Ground-state bootstrap of a soft mode with two components

On the whole of ℝ², with ħ = 1, H = ½(p_x² + p_y²) + V and
  V = −(x² + y²) − 0.25(x² + y²)² + 0.5x²y² + 0.1(x² + y²)³ − xy.
Bound the ground energy E₀ on both sides.

Bounds, including derived ones, are rounded outwards (lower ones down, upper ones up). Widths and growth factors come from the printed numbers, and keep two significant digits.

Expanded, V = 0.1x⁶ + 0.3x⁴y² + 0.3x²y⁴ + 0.1y⁶ − 0.25x⁴ − 0.25y⁴ − x² − xy − y². The ground state is invariant under (x, y) → (−x, −y) and (x, y) → (y, x). The partial derivatives of V are
  V_x = 0.6x⁵ + 1.2x³y² + 0.6xy⁴ − x³ − 2x − y
  V_y = 0.6x⁴y + 1.2x²y³ + 0.6y⁵ − y³ − x − 2y
Stationarity, ⟨[H, O]⟩ = 0, gives
  O = xp_x: ⟨p_x²⟩ = 0.6⟨x⁶⟩ + 1.2⟨x⁴y²⟩ + 0.6⟨x²y⁴⟩ − ⟨x⁴⟩ − 2⟨x²⟩ − ⟨xy⟩
So E₀ = ⟨ε⟩, with ε = 0.4x⁶ + 1.2x⁴y² + 1.2x²y⁴ + 0.4y⁶ − 0.75x⁴ − 0.75y⁴ − 2x² − 2xy − 2y².

Every state has ⟨O†O⟩ ≥ 0, and the ground state also has ⟨O†[H, O]⟩ ≥ 0, as O cannot lower its energy. For O = ∂_x + W, with a polynomial W, these are ⟨P⟩ ≥ 0 and ⟨N⟩ ≥ 0, where
  P = xV_x + W² − W_x, N = ½V_xx − 2WV_x + 0.5|∇W|², and likewise in the other variables.

From below:
  O = ∂_x − 0.58x − 0.12y + 0.37x³ + 0.1x²y + 0.52xy² − 0.1y³: P₁ = 0.7369x⁶ + 0.074x⁵y + 1.5948x⁴y² + 0.03x³y³ + 0.8504x²y⁴ − 0.104xy⁵ + 0.01y⁶ − 1.4292x⁴ − 0.2048x³y − 0.6272x²y² − 0.0088xy³ + 0.024y⁴ − 2.7736x² − 1.0608xy − 0.5056y² + 0.58
  O = ∂_y − 0.12x − 0.58y − 0.1x³ + 0.52x²y + 0.1xy² + 0.37y³: P₂ = 0.01x⁶ − 0.104x⁵y + 0.8504x⁴y² + 0.03x³y³ + 1.5948x²y⁴ + 0.074xy⁵ + 0.7369y⁶ + 0.024x⁴ − 0.0088x³y − 0.6272x²y² − 0.2048xy³ − 1.4292y⁴ − 0.5056x² − 1.0608xy − 2.7736y² + 0.58
  ε − 0.5P₁ − 0.5P₂ = 0.02655x⁶ + 0.015x⁵y − 0.0226x⁴y² − 0.03x³y³ − 0.0226x²y⁴ + 0.015xy⁵ + 0.02655y⁶ − 0.0474x⁴ + 0.1068x³y + 0.6272x²y² + 0.1068xy³ − 0.0474y⁴ − 0.3604x² − 0.9392xy − 0.3604y² − 0.58
This equals −1.58 + Σ vᵀGv, where the positive pivots of G's Gaussian elimination show that it is a sum of squares:
  v = (y², xy, x², 1), G = [0.1114, 0.0494, 0.111, −0.3222; 0.0494, 0.1228, 0.0494, −0.2156; 0.111, 0.0494, 0.1114, −0.3222; −0.3222, −0.2156, −0.3222, 1], pivots ≈ 0.11, 0.10, 8.0×10⁻⁴, 0.014
  v = (y³, xy², x²y, x³, y, x), G = [0.02655, 0.0075, −0.0237, −0.00858, −0.0794, 0.0576; 0.0075, 0.0248, −0.00642, −0.0237, −0.0536, 0.0706; −0.0237, −0.00642, 0.0248, 0.0075, 0.0706, −0.0536; −0.00858, −0.0237, 0.0075, 0.02655, 0.0576, −0.0794; −0.0794, −0.0536, 0.0706, 0.0576, 0.284, −0.254; 0.0576, 0.0706, −0.0536, −0.0794, −0.254, 0.284], pivots ≈ 0.027, 0.023, 0.0036, 0.0038, 0.0018, 0.0018
Hence E₀ ≥ −1.58.

From above:
  O = ∂_x + 1.6x − 0.1y + 0.1x²y − 0.1y³: N₃ = −0.12x⁷y − 0.12x⁵y³ + 0.12x³y⁵ + 0.12xy⁷ − 1.92x⁶ + 0.32x⁵y − 3.84x⁴y² + 0.04x³y³ − 1.92x²y⁴ + 0.12xy⁵ + 4.705x⁴ + 0.2x³y + 1.99x²y² − 0.4xy³ + 0.145y⁴ + 4.89x² + 3.12xy − 0.17y² + 0.285
  O = ∂_y − 0.1x + 1.6y − 0.1x³ + 0.1xy²: N₄ = 0.12x⁷y + 0.12x⁵y³ − 0.12x³y⁵ − 0.12xy⁷ + 0.12x⁵y − 1.92x⁴y² + 0.04x³y³ − 3.84x²y⁴ + 0.32xy⁵ − 1.92y⁶ + 0.145x⁴ − 0.4x³y + 1.99x²y² + 0.2xy³ + 4.705y⁴ − 0.17x² + 3.12xy + 4.89y² + 0.285
  −ε − 0.26N₃ − 0.26N₄ = 0.0992x⁶ − 0.1144x⁵y + 0.2976x⁴y² − 0.0208x³y³ + 0.2976x²y⁴ − 0.1144xy⁵ + 0.0992y⁶ − 0.511x⁴ + 0.052x³y − 1.0348x²y² + 0.052xy³ − 0.511y⁴ + 0.7728x² + 0.3776xy + 0.7728y² − 0.1482
This equals −0.1482 + vᵀGv:
  v = (y³, xy², x²y, x³, y, x), G = [0.0992, −0.0572, 0.0633, 0.026, −0.2555, −0.0509; −0.0572, 0.171, −0.0364, 0.0633, 0.0769, −0.259; 0.0633, −0.0364, 0.171, −0.0572, −0.2584, 0.077; 0.026, 0.0633, −0.0572, 0.0992, −0.051, −0.2555; −0.2555, 0.0769, −0.2584, −0.051, 0.7728, 0.1888; −0.0509, −0.259, 0.077, −0.2555, 0.1888, 0.7728], pivots ≈ 0.099, 0.14, 0.13, 0.0062, 0.0086, 0.0061
Hence E₀ ≤ 0.1482.

Give weight 1 to x and y and weight 3 to each momentum. Both conditions, for all O up to a total weight, and stationarity, for products of two such O, form a semidefinite program in the moments. Its least and greatest ⟨H⟩ bound E₀, and its duals are checked exactly. The width between the bounds is relative to the zero-point energy, E₀ − min V ≈ 2.01.

constraints | free moments | lower | upper | width | seconds
⟨V⟩ with position moments only | 9 | −3.0658 | none | — | 0.04
weight 3, without ⟨O†[H, O]⟩ ≥ 0 | 9 | −1.56 | none | — | 0.09
weight 3 (12 operators) | 12 | −1.56 | 0.06 | 0.81 | 0.1
weight 4 (21 operators) | 21 | −1.16 | −0.50 | 0.33 | 0.2
weight 5 (33 operators) | 31 | −1.082 | −0.85 | 0.12 | 0.3
weight 6 (51 operators) | 42 | −1.05344 | −0.94 | 0.056 | 0.7
weight 7 (75 operators) | 57 | −1.0530144 | −1.05284 | 8.7×10⁻⁵ | 2
weight 8 (105 operators) | 75 | −1.05301145 | −1.0530037 | 3.9×10⁻⁶ | 5
weight 9 (145 operators) | 93 | −1.05301138 | −1.05301136 | 1.0×10⁻⁸ | 8

Trial states give E₀ ≤ −0.76 (Hartree product) and E₀ ≤ −1.05301134 (60 oscillator states a variable). The bootstrap's upper bound passes the first at weight 5.

With constraints left out at weight 7, each bound's distance from the opposite end of the best interval, [−1.05301138, −1.05301136], grows by the factor in brackets:

restriction | lower | upper
momenta appear in no product | −1.098 (×15000) | −0.35 (×4100)
no product of two momenta | −1.05314 (×42) | −0.971 (×480)
⟨O†O⟩ only without momenta | −1.05375 (×240) | −1.021 (×190)
⟨O†[H, O]⟩ ≥ 0 only to weight 6, stationarity kept | −1.053032 (×6.8) | −1.012 (×240)
⟨O†O⟩ only to weight 6 | −1.053056 (×15) | −1.029 (×140)

The same constraints bound other means. The further columns are uncertified.

mean of | certified at weight 7 | a loose optimum at weight 3, without ⟨O†[H, O]⟩ ≥ 0 | Hartree product state
x² | [1.04479, 1.04495] | 1.30 | 0.95
xy | [0.54960, 0.54982] | 0.69 | 0.61
x⁴ | [2.10079, 2.10118] | 2.92 | 1.64
p_x² | [0.79244, 0.79287] | 0.85 | 0.88

The covariance of x and y is in [0.54960, 0.54982], so they are correlated. O = x + y − 0.07x³ − 0.15x²y − 0.15xy² − 0.07y³ has zero mean, ⟨O[H, O]⟩ ≤ 0.3457 and ⟨O²⟩ ≥ 1.7287, so E₁ − E₀ ≤ 0.200 (diagonalization gives 0.161). The variance of x is at least 1.044, so the dipole sum rule makes its polarizability at least 4 × 1.044² ≥ 4.359.